A Delsarte–Yudin test of orthogonal simplices with 4, 5 and 5 vertices as a ground state of 1/r on S¹⁰

N = 14 classical particles lie on the unit sphere in ℝ¹¹, and r is the chord between two. The energy E sums 1/r over all 91 pairs, and E₀ is its minimum. The candidate is the vertices of regular simplices of 4, 5 and 5 points, centred at 0 in mutually orthogonal subspaces.

Bounds are rounded outwards (lower ones down, upper ones up). Unlike other decimals, differences from a bound (also as percentages) use its printed value.

The simplices contain 6 pairs with inner product −1/3 and 20 pairs with inner product −1/4, and the other 65 pairs are orthogonal.

With t = x·y = 1 − r²/2, a pair has f(t) = 1/(2 − 2t)^(1/2). The zonal polynomials of S¹⁰ are P₁ = t, P₂ = (11t² − 1)/10, P₃ = (13t³ − 3t)/10, P₄ = (65t⁴ − 26t² + 1)/40, P₅ = (17t⁵ − 10t³ + t)/8, … Decimals are calculated from unrounded values, and then rounded.
t | partners n (mean) | f | P₂ | P₃ | P₄ | P₅
−1/3 | 6/7 | 0.6123724 | 1/45 | 7/135 | −11/405 | −1/243
−1/4 | 20/7 | 0.6324555 | −1/32 | 7/128 | −19/2048 | −113/8192
0 | 65/7 | 0.7071068 | −1/10 | 0 | 1/40 | 0
So E/N = ½ Σ n f = 4.448949. The candidate's structure factors S_k = 1 + Σ n P_k are S₁ = 0, S₂ = 1/840, S₃ = 1729/1440, S₄ = 572071/483840, S₅ = 158765/165888, so it's a 1-design. Any configuration's S_k are sums of squares, and for h = Σ c_k P_k,
2E/N = 14c₀ − h(1) + Σ n (f − h) + Σ_(k≥1) c_k S_k.
A bound needs h ≤ f and c₁, c₂, … ≥ 0.

Interpolating f at its own −1/3, −1/3, −1/4, −1/4, 0, 0 gives Newton coefficients 0.6123724, 0.2296397, 0.1362899, 0.09036923, 0.0769264, 0.06800641, and h = 0.7344522 + 0.4083059 P₁ + 0.2974949 P₂ + 0.195843 P₃ + 0.09616444 P₄ + 0.03200301 P₅. It proves E₀/N ≥ 4.2590, and misses the candidate by (c₂S₂ + c₃S₃ + c₄S₄ + c₅S₅)/2 ≈ 0.190.

In an ideal 2-design, the 13 partners would have Σt = −1, Σt² = 3/11. Radau quadrature puts them at −1 and the root of 33t + 2, with weights 0.23, 12.77. The divided differences of f at −1, −2/33, −2/33 are
order 0: 0.5, 0.6866066, 0.6866066
order 1: 0.1986457, 0.323686
order 2: 0.1331074
Newton's products expand as
t + 1 = 1 + P₁
(t + 1)(t + 2/33) = 5/33 + (35/33) P₁ + (10/11) P₂
So h = 0.7188135 + 0.3398202 P₁ + 0.1210067 P₂. The slack f − h = (t + 1)(t + 2/33)² f⁽³⁾(ξ)/6 is nonnegative, like every derivative of f. Hence E₀/N ≥ (14c₀ − h(1))/2 ≈ (14 × 0.7188135 − 1.17964)/2, and
4.44187 ≤ E₀/N ≤ 4.44895.

These bounds differ by 0.00708, which is 2.1% of the 0.342 saved over random positions. Of the slack, 25.1% comes from t = −1/3, 48.0% from t = −1/4, 25.9% from t = 0 and 1.0% from S₂. The best of 100 numerical descents has the candidate's energy, to 0.01% of the gap, so its optimality is left open here.

Lower degrees give 4.429 (degree 1, contacts at −0.077).